Testing a local energy checked on a grid for a well between two plateaus

(a) A particle on the line has H = −d²/dx² + V with V = −(1/4) tanh³x + 4 tanh²x (ħ²/2m = 1). E₀ is its lowest energy. Put t = tanh x ∈ (−1, 1), so that t′ = 1 − t² and V = 4t² − t³/4, which tends to 17/4 on the left and 15/4 on the right. Let C be the least value of Hξ/ξ at t = −1/2, 0 and 1/2, where ξ > 0 has −ξ′/ξ = 2t. Prove or refute the claim E₀ ≥ C.
(b) A particle on the line has H = −d²/dx² + V with V = −(1/4) tanh³x + 36 tanh²x (ħ²/2m = 1). Put t = tanh x ∈ (−1, 1), so that t′ = 1 − t² and V = 36t² − t³/4, which tends to 145/4 on the left and 143/4 on the right. Let C be the least value of Hξ/ξ at t = −1/2, 0 and 1/2, where ξ > 0 has −ξ′/ξ = 11t/2 − 2t³. The rest is as in (a).

Bounds are rounded outwards (lower ones down, upper ones up). Gaps and percentages come from the rounded numbers as printed.

(a) The local energy is 4t² − t³/4 + (2 − 2t²) − 4t² = −t³/4 − 2t² + 2, with the values
  t = −1/2: 1/32 − 1/2 + 2 = 49/32
  t = 0: 2
  t = 1/2: −1/32 − 1/2 + 2 = 47/32
so C = 47/32 = 1.46875. But as t → 1 it tends to −1/4 − 2 + 2 = −1/4, which is lower, so Barta's inequality with ξ does not give C.

For real W(x), integrating ‖ψ′ + Wψ‖² by parts gives H = A†A + U, with A = d/dx + W and U = V + W′ − W². As A†A ≥ 0, E₀ ≥ inf U, and a number lies under U if the difference can be written with no negative term. With W = at, U = −t³/4 + (−a² − a + 4)t² + a, and inf U is largest near a = 1.50. For W = 3t/2,
  W′ = 3/2 − 3t²/2 and W² = 9t²/4
  U = −t³/4 + t²/4 + 3/2
  U − 3/2 = t²/4 − t³/4 = (1/4)t²(1 − t) ≥ 0
so E₀ ≥ 3/2 = 1.5. That exceeds C, so the claim is true here.

Upper bound. The mean energy of any trial state is at least E₀. Take ψ = φ = e^(x/25) (sech x)^(8/5), so that ψ′/φ = 1/25 − 8t/5. Averaging over the normalized φ², (n + 16/5)⟨tⁿ⁺¹⟩ = n⟨tⁿ⁻¹⟩ + (2/25)⟨tⁿ⟩, so ⟨t⟩ = 1/40, ⟨t²⟩ = 167/700 and ⟨t³⟩ = 93/7000. Then
  kinetic = ⟨64t²/25 − 16t/125 + 1/625⟩ = 2672/4375 − 2/625 + 1/625 = 533/875
  potential = ⟨−t³/4 + 4t²⟩ = −93/28000 + 167/175 = 26627/28000
and E₀ ≤ 533/875 + 26627/28000 = 43683/28000 < 1.56011.

So 1.50000 ≤ E₀ ≤ 1.56011, a gap of 3.9% of the zero-point energy. Numerically (uncertified) E₀ ≈ 1.559549. On the same scale the lower bound misses it by 3.8%, and the upper by 0.036%. C = 1.46875 lies below the numerical E₀ by 5.8% of that scale.

(b) The local energy is 36t² − t³/4 + (6t⁴ − 23t²/2 + 11/2) − (4t⁶ − 22t⁴ + 121t²/4) = −4t⁶ + 28t⁴ − t³/4 − 23t²/4 + 11/2, with the values
  t = −1/2: −1/16 + 7/4 + 1/32 − 23/16 + 11/2 = 185/32
  t = 0: 11/2
  t = 1/2: −1/16 + 7/4 − 1/32 − 23/16 + 11/2 = 183/32
so C = 11/2 = 5.5. But at t = 1/3 it is −4/729 + 28/81 − 1/108 − 23/36 + 11/2 = 3785/729, which is lower, so Barta's inequality with ξ does not give C.

Let E₁ be the bottom of the rest of the spectrum. The Rosen–Morse potential V₀ = 143t²/4 has levels eₙ = 143/4 − (11/2 − n)² while 11/2 − n > 0, and a continuum from 143/4. Since
  V − V₀ = t²/4 − t³/4 = (1/4)t²(1 − t) ≥ 0
min–max gives E₁ ≥ 31/2. If E₁ ≥ ρ, then (H − E₀)(H − ρ) ≥ 0, so a state of mean energy η < ρ and variance σ² gives Temple's bounds η − σ²/(ρ − η) ≤ E₀ ≤ η.

For ψ = φ = (sech x)^(11/2), (H − 11/2)ψ = (t²/4 − t³/4)φ. Averaging over the normalized φ², (n + 11)⟨tⁿ⁺¹⟩ = n⟨tⁿ⁻¹⟩, so ⟨t²⟩ = 1/12, ⟨t³⟩ = 0, ⟨t⁴⟩ = 1/56, ⟨t⁵⟩ = 0 and ⟨t⁶⟩ = 5/896. Then
  (ψ, (H − 11/2)ψ) = ⟨−t³/4 + t²/4⟩ = 1/48
  ‖(H − 11/2)ψ‖² = ⟨t⁶/16 − t⁵/8 + t⁴/16⟩ = 5/14336 + 1/896 = 3/2048
so η = 11/2 + 1/48 = 265/48 and σ² = 3/2048 − (1/48)² = 19/18432. Thus E₀ ≥ 265/48 − (19/18432)/(31/2 − 265/48) > 5.520730. That exceeds C, so the claim is true here.

So 5.520730 ≤ E₀ ≤ 5.520834, a gap of 0.0019% of the zero-point energy. Numerically (uncertified) E₀ ≈ 5.5207677. On the same scale the lower bound misses it by 0.00068%, and the upper by 0.0012%. C = 5.5 lies below the numerical E₀ by 0.38% of that scale.